Consistent marginals for a spin-½ chain of period two with YYX, Z and X terms

Each cell n ∈ ℤ has two spins ½, with Pauli matrices (Xₙ, Yₙ, Zₙ) and (X′ₙ, Y′ₙ, Z′ₙ), and

H = Σₙ [−Y′ₙYₙ₊₁X′ₙ₊₁ − Z′ₙ − 2 Xₙ].

Bound the ground-state energy per cell, e, by requiring a cluster's density matrix to look translation invariant.

Gaps and percentages come from the printed, rounded numbers, unless stated otherwise.

On the consecutive sites 1, 1′, 2, 2′ (written 1…2′), sharing each term equally among its copies gives

K = −Y′₁Y₂X′₂ − (1/2) (Z′₁ + Z′₂) − X₁ − X₂,

whose translates add up to H. The lowest of the 16 levels of K is −1 − √5 ≈ −3.2361. So e ≥ −3.2361 (bounds are verified and rounded outwards). Averaged over translations, the true state has the same reduced density matrix (marginal) on sites 1, 1′ and on 2, 2′, and minimizing ⟨K⟩ under that condition raises the bound to −3.1249. To see what matters, each row below requires one more operator to have the same mean on all its copies in the cluster. Each was picked for its gain and simplicity, from up to 13 tried at that step.

operator | copies' means in the previous optimal density matrix | e ≥ | part of the full gain so far
Xₙ | 1.00, 0.89 | −3.1623 | 66%
XₙZ′ₙ | 0.90, 1.00 | −3.1255 | 99.5%

The multipliers of these conditions add terms that cancel between translates. Rounded, they give the certificate

K′ = −Y′₁Y₂X′₂ − 0.5 Z′₁ − 0.5 Z′₂ + 0.44 X₁ − 2.44 X₂ − 0.48 X₁Z′₁ + 0.48 X₂Z′₂.

The lowest of the 16 levels of K′ is −(1 + √5954)/25 ≈ −3.1265. So e ≥ −3.1265. The last row's −3.1255 uses the multipliers before rounding, and the full −3.1249 uses all the conditions, in separate certificates.

On sites 1′…3′, equal shares give −3.14380, and equal marginals on 1′, 2, 2′ and on 2′, 3, 3′ give −3.119671.

operator | copies' means in the previous optimal density matrix | e ≥ | part of the full gain so far | lost if only this row is dropped (from unrounded values)
Z′ₙ | 0.960, 0.921, 0.960 | −3.12133 | 93% | over 99.9%
X′ₙZₙ₊₁X′ₙ₊₁ | 0.229, 0.236 | −3.12130 | 93% | 7%
Y′ₙZₙ₊₁Y′ₙ₊₁ | −0.239, −0.225 | −3.11969 | 99.9% | 7%

Rounded, the multipliers of these conditions give

K″ = −0.5 Y′₁Y₂X′₂ − 0.5 Y′₂Y₃X′₃ − Z′₂ − X₂ − X₃ − 0.25 X′₁Z₂X′₂ + 0.25 X′₂Z₃X′₃ − 0.25 Y′₁Z₂Y′₂ + 0.25 Y′₂Z₃Y′₃.

The lowest of the 32 levels of K″ is −(2 + 3√2)/2 ≈ −3.1213203. So e ≥ −3.12133. The last row's −3.11969 uses the multipliers before rounding, and the full −3.119671 uses all the conditions, in separate certificates.

Matrix-product states of bond dimension χ give e ≤ −3.119655 (χ = 2) and −3.119667 (χ = 4 to 32). The best product state found has −3.000000, so the correlation energy is about 0.119667. The table's three lower bounds impose no condition, equal means for the terms of H, and equal marginals. The gap from the third to −3.119667 is given relative to the correlation energy.

best cluster tried of each length | states | no condition | terms of H | marginals | gap | time
1′, 2, 2′ | 8 | −3.1623 | −3.1623 | −3.1623 | 36% | 0.3 s
1…2′ | 16 | −3.2361 | −3.1623 | −3.1249 | 4.4% | 0.02 s
1′…3′ | 32 | −3.14380 | −3.12133 | −3.119671 | 0.0033% | 0.02 s

Hence −3.119671 ≤ e ≤ −3.119667. The lower bound comes from the marginals on sites 1′…3′, by a separate certificate that is not printed. On sites 1′…3′, operators outside H close 99.8% of the gap left at −3.12133.

uncertified mean | optimum on 4 spins | on 5 | trial state
Y′ₙYₙ₊₁X′ₙ₊₁ | 0.249 | 0.230 | 0.230
Z′ₙ | 0.940 | 0.945 | 0.945
Xₙ | 0.968 | 0.973 | 0.973
XₙZ′ₙ | 0.968 | 0.973 | 0.973

The optimum has entropy 0.12 bits on sites 1…2′ but 0.24 on 1, 1′, a drop that no translation-invariant state can have.

With coefficient g on O = Xₙ, equal marginals within sites 1′…3′ and freshly optimized trial states with χ ≤ 16 give:

g | e ≥ | e ≤ | product state | gap | ⟨O⟩ at the optimum | in the trial state
−0.5 | −1.680823 | −1.680748 | −1.500000 | 0.041% | 0.940 | 0.940
−1 | −2.154850 | −2.154829 | −2.000000 | 0.014% | 0.955 | 0.955
−2 | −3.119671 | −3.119667 | −3.000000 | 0.0033% | 0.973 | 0.973
−3 | −4.097181 | −4.097179 | −4.000000 | 0.0021% | 0.982 | 0.982
−4 | −5.081672 | −5.081671 | −5.000000 | 0.0012% | 0.987 | 0.987